An electron in a hexagonal nanocrystal with 19 facets

In nm, the crystal is cut out by z ≥ −5, x ≤ 5, 2x − z ≤ 10 and x + 2z ≤ 9, with their images under rotations by 60° about z. Bound the lowest eigenvalue λ of the continuum −∇² with hard walls, and the confinement energy 38.1λ/m meV for an effective mass of m = 0.1 electron masses.

Bounds are rounded outwards (lower ones down, upper ones up). Gaps, percentages and energies in meV come from the printed bounds.

facet | copies | corners | area | distance from (0, 0, −1/2) | copies×area/distance
z = −5 | 1 | (−5/2, −5√3/6, −5), (0, −5√3/3, −5), (5/2, −5√3/6, −5), (5/2, 5√3/6, −5), (0, 5√3/3, −5), (−5/2, 5√3/6, −5) | 25√3/2 | 9/2 | 25√3/9
x = 5 | 6 | (5, −5√3/3, 0), (5, 5√3/3, 0), (5, 5√3/3, 2), (5, −5√3/3, 2) | 20√3/3 | 5 | 8√3
2x − z = 10 | 6 | (5/2, −5√3/6, −5), (5/2, 5√3/6, −5), (5, 5√3/3, 0), (5, −5√3/3, 0) | 25√15/4 | 19√5/10 | 375√3/19
x + 2z = 9 | 6 | (5, −5√3/3, 2), (5, 5√3/3, 2), (0, 0, 9/2) | 25√15/6 | 2√5 | 25√3/2

The volume is 75√3/4 + 200√3/3 + 475√3/4 + 250√3/3 = 575√3/2, and a ball of that volume has a lower level (Faber–Krahn), so λ ≥ 0.4082. A trial state that is constant on scaled copies of the surface gives λ ≤ π²Σ(area/distance)/(3×volume) ≈ π²×74.504/(3×497.96), at most 0.4923.

The section at height z has the area S = 50√3 + 10√3 z + √3 z²/2 for −5 ≤ z ≤ 0, 50√3 for 0 ≤ z ≤ 2 and 162√3 − 72√3 z + 8√3 z² for 2 ≤ z ≤ 9/2. By Faber–Krahn in the plane it costs at least V = (2.4048255…)²π/S, so the lowest level of −f″ + Vf is a lower bound. With each slab's least V, integrate −f″ + Vf = 0.371f downwards from f(9/2) = 0:

down to z | largest S | V ≥ | −f′/f
4 | 3.464 | 5.24 | 2.75
3.5 | 13.86 | 1.31 | 1.40
3 | 31.18 | 0.582 | 0.891
2.5 | 55.43 | 0.327 | 0.600
2 | 86.60 | 0.209 | 0.397
1.5 | 86.60 | 0.209 | 0.262
1 | 86.60 | 0.209 | 0.159
0.5 | 86.60 | 0.209 | 0.071
0 | 86.60 | 0.209 | −0.010
−0.5 | 86.60 | 0.209 | −0.093
−1 | 78.16 | 0.232 | −0.171
−1.5 | 70.148 | 0.259 | −0.250
−2 | 62.57 | 0.290 | −0.332
−2.5 | 55.43 | 0.327 | −0.425
−3 | 48.71 | 0.372 | −0.539
−3.5 | 42.44 | 0.428 | −0.698
−4 | 36.59 | 0.496 | −0.972
−4.5 | 31.18 | 0.582 | −1.66
−5 | 26.20 | 0.693 | −7.90

With no node, λ ≥ 0.371. Among states even under x → −x and y → −y, Liu's Crouzeix–Raviart bound (11578 faces) puts the first two levels above 0.402 and 0.778. Given the second, Lehmann–Goerisch turns each Ritz upper bound into a lower one, here with polynomials on 70 tetrahedra:

degree | functions | lower | upper | gap/upper | time
2 | 81 | 0.418 | 0.449 | 6.9% | 20 ms
3 | 286 | 0.43411 | 0.43495 | 0.19% | 40 ms
4 | 694 | 0.43450 | 0.43468 | 0.041% | 80 ms
6 | 2399 | 0.434594 | 0.434623 | 0.0067% | 0.4 s

With 0.434594 ≤ λ ≤ 0.434623, the energy is 165.580 to 165.592 meV, of which Faber–Krahn proves 94% and the slices 85%. The lowest level that is odd under x → −x lies in [0.8579, 0.8591], by the same method, so it is 161.26 to 161.74 meV higher.